Temple's inequality for a sum of exponentials

(a) A particle in three dimensions has H = −∇² + V with V = −60e^(−r) + 4e^(−2r) (ħ²/2m = 1). E₀ is its lowest energy. Enclose E₀ from the mean and variance of H in simple states, with a proved bound on the next level.
(b) As in (a), with V = −60e^(−r) + 6e^(−2r).

Bounds are rounded outwards (lower ones down, upper ones up), ρ is rounded down, and energy variances are rounded up. Gaps and percentages come from the rounded numbers as printed.

(a) The ground state has no node, so work among s states. On u = rψ, with u(0) = 0, H acts as −u″ + Vu. Put z = 1 − e^(−r) ∈ (0, 1), so that z′ = 1 − z and V = −56 + 52z + 4z².

Let E₁ be the bottom of the rest of the spectrum in this sector. The Hulthén potential V₀ = −13/z has levels eₙ = −(13 + (n + 1)²)²/(2n + 2)² while (n + 1)² < 13, and a continuum from −13. Since
  z(V − V₀ + 10/3) = 13 − 158z/3 + 52z² + 4z³ = 4z(z − 1/2)² + 56(z − 23/48)² + 41/288 ≥ 0
min–max gives E₁ ≥ −289/16 − 10/3 = −1027/48.

If E₁ ≥ ρ, then (H − E₀)(H − ρ) ≥ 0, so a state of mean energy η < ρ and variance σ² gives Temple's bounds η − σ²/(ρ − η) ≤ E₀ ≤ η. Take ρ = −43/2.

For u = φ = z e^(−3r/2), (H + 249/4)u = (4/z + 52z + 4z²)φ. Averaging over the normalized φ², ⟨zⁿ⁺¹⟩/⟨zⁿ⟩ = (n + 3)/(n + 6), so ⟨1/z²⟩ = 10, ⟨1/z⟩ = 5/2, ⟨z⟩ = 1/2, ⟨z²⟩ = 2/7, ⟨z³⟩ = 5/28 and ⟨z⁴⟩ = 5/42. Then
  (u, (H + 249/4)u) = ⟨4/z + 52z + 4z²⟩ = 10 + 26 + 8/7 = 260/7
  ‖(H + 249/4)u‖² = ⟨16/z² + 416 + 32z + 2704z² + 416z³ + 16z⁴⟩ = 160 + 416 + 16 + 5408/7 + 520/7 + 40/21 = 30256/21
so η = −249/4 + 260/7 = −703/28 and σ² = 30256/21 − (260/7)² = 8992/147. Thus E₀ ≥ −703/28 − (8992/147)/(−43/2 + 703/28) = −50983/1212 > −42.07.

For u = (1 + 4z)φ with φ = z e^(−3r), (H + 28)u = (−1/z + 28 − 160z + 212z² + 16z³)φ. Averaging over the normalized φ², ⟨zⁿ⁺¹⟩/⟨zⁿ⟩ = (n + 3)/(n + 9), so ⟨1/z²⟩ = 28, ⟨1/z⟩ = 4, ⟨z⟩ = 1/3, ⟨z²⟩ = 2/15, ⟨z³⟩ = 2/33, ⟨z⁴⟩ = 1/33, ⟨z⁵⟩ = 7/429 and ⟨z⁶⟩ = 4/429. Then
  ‖u‖² = ⟨1 + 8z + 16z²⟩ = 1 + 8/3 + 32/15 = 29/5
  (u, (H + 28)u) = ⟨−1/z + 24 − 48z − 428z² + 864z³ + 64z⁴⟩ = −4 + 24 − 16 − 856/15 + 576/11 + 64/33 = 68/55
  ‖(H + 28)u‖² = ⟨1/z² − 56/z + 1104 − 9384z + 37440z² − 66944z³ + 39824z⁴ + 6784z⁵ + 256z⁶⟩ = 28 − 224 + 1104 − 3128 + 4992 − 133888/33 + 39824/33 + 47488/429 + 1024/429 = 4956/143
so η = −28 + (68/55)/(29/5) = −8864/319 and σ² = (4956/143)/(29/5) − (68/319)² < 5.93. Thus E₀ ≥ −8864/319 − 5.93/(−43/2 + 8864/319) > −28.74.

So −28.74 ≤ E₀ ≤ −27.78, a gap of 3.4% of the zero-point energy (27.9). Numerically (uncertified) E₀ ≈ −28.114. On the same scale the lower bounds −42.07 and −28.74 miss it by 50% and 2.2%, and the upper bounds −25.10 and −27.78 by 11% and 1.2%. With the numerical E₁ ≈ −13.48 for ρ, the last state would give about −28.201 (uncertified).

(b) Put z = 1 − e^(−r) ∈ (0, 1), so that z′ = 1 − z and V = −54 + 48z + 6z².

The Hulthén potential V₀ = −13/z has levels eₙ = −(13 + (n + 1)²)²/(2n + 2)² while (n + 1)² < 13, and a continuum from −13. Since
  z(V − V₀ + 21/8) = 13 − 411z/8 + 48z² + 6z³ = 6z(z − 1/2)² + 54(z − 47/96)² + 29/512 ≥ 0
min–max gives E₁ ≥ −289/16 − 21/8 = −331/16.

Take ρ = −331/16.

For u = φ = z e^(−3r/2), (H + 241/4)u = (4/z + 48z + 6z²)φ. Averaging over the normalized φ², ⟨zⁿ⁺¹⟩/⟨zⁿ⟩ = (n + 3)/(n + 6), so ⟨1/z²⟩ = 10, ⟨1/z⟩ = 5/2, ⟨z⟩ = 1/2, ⟨z²⟩ = 2/7, ⟨z³⟩ = 5/28 and ⟨z⁴⟩ = 5/42. Then
  (u, (H + 241/4)u) = ⟨4/z + 48z + 6z²⟩ = 10 + 24 + 12/7 = 250/7
  ‖(H + 241/4)u‖² = ⟨16/z² + 384 + 48z + 2304z² + 576z³ + 36z⁴⟩ = 160 + 384 + 24 + 4608/7 + 720/7 + 30/7 = 9334/7
so η = −241/4 + 250/7 = −687/28 and σ² = 9334/7 − (250/7)² = 2838/49. Thus E₀ ≥ −687/28 − (2838/49)/(−331/16 + 687/28) = −68247/1724 > −39.59.

For u = (1 + 4z)φ with φ = z e^(−3r), (H + 27)u = (−1/z + 29 − 160z + 198z² + 24z³)φ. Averaging over the normalized φ², ⟨zⁿ⁺¹⟩/⟨zⁿ⟩ = (n + 3)/(n + 9), so ⟨1/z²⟩ = 28, ⟨1/z⟩ = 4, ⟨z⟩ = 1/3, ⟨z²⟩ = 2/15, ⟨z³⟩ = 2/33, ⟨z⁴⟩ = 1/33, ⟨z⁵⟩ = 7/429 and ⟨z⁶⟩ = 4/429. Then
  ‖u‖² = ⟨1 + 8z + 16z²⟩ = 1 + 8/3 + 32/15 = 29/5
  (u, (H + 27)u) = ⟨−1/z + 25 − 44z − 442z² + 816z³ + 96z⁴⟩ = −4 + 25 − 44/3 − 884/15 + 544/11 + 32/11 = −13/55
  ‖(H + 27)u‖² = ⟨1/z² − 58/z + 1161 − 9676z + 37036z² − 61968z³ + 31524z⁴ + 9504z⁵ + 576z⁶⟩ = 28 − 232 + 1161 − 9676/3 + 74072/15 − 41312/11 + 10508/11 + 2016/13 + 768/143 = 21367/715
so η = −27 + (−13/55)/(29/5) = −8626/319 and σ² = (21367/715)/(29/5) − (13/319)² < 5.16. Thus E₀ ≥ −8626/319 − 5.16/(−331/16 + 8626/319) > −27.86.

So −27.86 ≤ E₀ ≤ −27.04, a gap of 3.1% of the zero-point energy (26.7). Numerically (uncertified) E₀ ≈ −27.304. On the same scale the lower bounds −39.59 and −27.86 miss it by 46% and 2.1%, and the upper bounds −24.53 and −27.04 by 10% and 0.99%. With the numerical E₁ ≈ −13.10 for ρ, the last state would give about −27.411 (uncertified).